The magnetization curve of a spin-(1, ½, ½, ½) Heisenberg strip with four sites, one triangle and one hexagon per cell

Each cell n ∈ ℤ has spins aₙ, bₙ, cₙ and dₙ of lengths 1, ½, ½ and ½ (ħ = 1), and

H = H₀ − h Sᶻ_total, with H₀ = Σₙ [aₙ·bₙ + aₙ·dₙ + dₙ·aₙ₊₁ + aₙ·aₙ₊₁ + 1.5 bₙ·cₙ + cₙ·cₙ₊₁].

Bound M, the ground state's Sᶻ per cell, for h ≥ 0.

Bounds on energies, M and h are rounded outwards (lower ones down, upper ones up). Widths come from the printed bounds.

Let e(h) be the ground-state energy per cell. At h = 4, the translates of

K = a₂·b₂ + a₂·d₂ + d₂·a₃ + a₂·a₃ + 1.5 b₂·c₂ + c₁·c₂ − 2.25 aᶻ₂ − 1.75 aᶻ₃ − 4 bᶻ₂ − 0.75 cᶻ₁ − 3.25 cᶻ₂ − 4 dᶻ₂

add up to H. The cluster also holds d₁, which this operator leaves free but the sectors count. The lowest sectors of K begin at −7.412 for total Sᶻ = ½ (66 states), −7.629 for 3/2 (47), −7.7165 for 5/2 (23) and −7.7165 for 7/2 (7). So e(4) ≥ −7.717.

Below, L ≤ e comes in the same way from clusters of up to ten spins, with optimized weights. These are separate certificates, which are not printed, and L(4) = −7.533 improves on the bound from K. A matrix-product state with ⟨H₀⟩ ≤ ε and magnetization m (both rounded safely) gives e ≤ U = ε − hm, rounded up. Reversing all spins shows that M ≥ 0 for h > 0. A ground state at h is a trial state at h′, so (h′ − h)M ≤ U(h) − L(h′), and the best h′ on each side gives the last column. A cluster certificate proves M = 2.5 for h > 5.636.

h | ε | m | U | L | proved M
0 | −3.1609 | 0.0006 | −3.1609 | −3.427 | within ±0.71
0.5 | −3.0798 | 0.5 | −3.3298 | −3.607 | 0 to 0.90
1 | −2.9817 | 0.6103 | −3.592 | −3.866 | 0.16 to 1.08
1.5 | −2.7095 | 0.828 | −3.9515 | −4.222 | 0.34 to 1.25
2 | −2.3521 | 1.0329 | −4.4179 | −4.669 | 0.55 to 1.41
2.5 | −1.8665 | 1.2479 | −4.9862 | −5.198 | 0.76 to 1.64
3 | −1.1523 | 1.507 | −5.6733 | −5.823 | 1.00 to 1.86
3.5 | −0.3379 | 1.7586 | −6.493 | −6.62 | 1.34 to 2.02
4 | 0.3078 | 1.9313 | −7.4174 | −7.533 | 1.59 to 2.17
4.5 | 0.9349 | 2.079 | −8.4206 | −8.504 | 1.80 to 2.26
5 | 1.5691 | 2.2126 | −9.4939 | −9.588 | 1.97 to 2.36
5.5 | 2.4166 | 2.3732 | −10.636 | −10.671 | 2.13 to 2.48
6 | 3.125 | 2.5 | −11.875 | −11.875 | 2.5

The trial magnetization rises at every step of this grid until it saturates.

At h = 3, the rows 2 and 4 give (−4.669 + 5.6733)/1 ≤ M ≤ (−5.6733 + 7.533)/1. That interval depends on the cluster (a run of sites in the order a₁, b₁, c₁, d₁, a₂, …) as follows.

best of up to three clusters of each length, by the sum of both L | L(2) | L(4) | M(3) | width, as a part of saturation | time
a₁…c₂ | −5.03 | −7.693 | 0.64 to 2.02 | 55% | 0.1 s
a₁…d₂ | −5.03 | −7.693 | 0.64 to 2.02 | 55% | 0.4 s
c₁…c₃ | −4.896 | −7.693 | 0.77 to 2.02 | 50% | 0.8 s
first table (up to 10 spins) | −4.669 | −7.533 | 1.00 to 1.86 | 34% | 2 s

The rounded table can't prove an exactly flat plateau, but it limits how wide one can be. A state of magnetization M has ⟨H₀⟩ ≥ L + hM for every row of the first table. To be a ground state it must lie at or below every trial energy, which is possible only between the fields listed here for chosen values of M.

M | ⟨H₀⟩ ≥ | lowest h | highest h
1/2 | −3.357 | 0 | (−2.3521 + 3.357)/(1.0329 − 0.5) ≤ 1.89
3/2 | −1.323 | (−1.323 + 2.3521)/(1.5 − 1.0329) ≥ 2.20 | (0.3078 + 1.323)/(1.9313 − 1.5) ≤ 3.79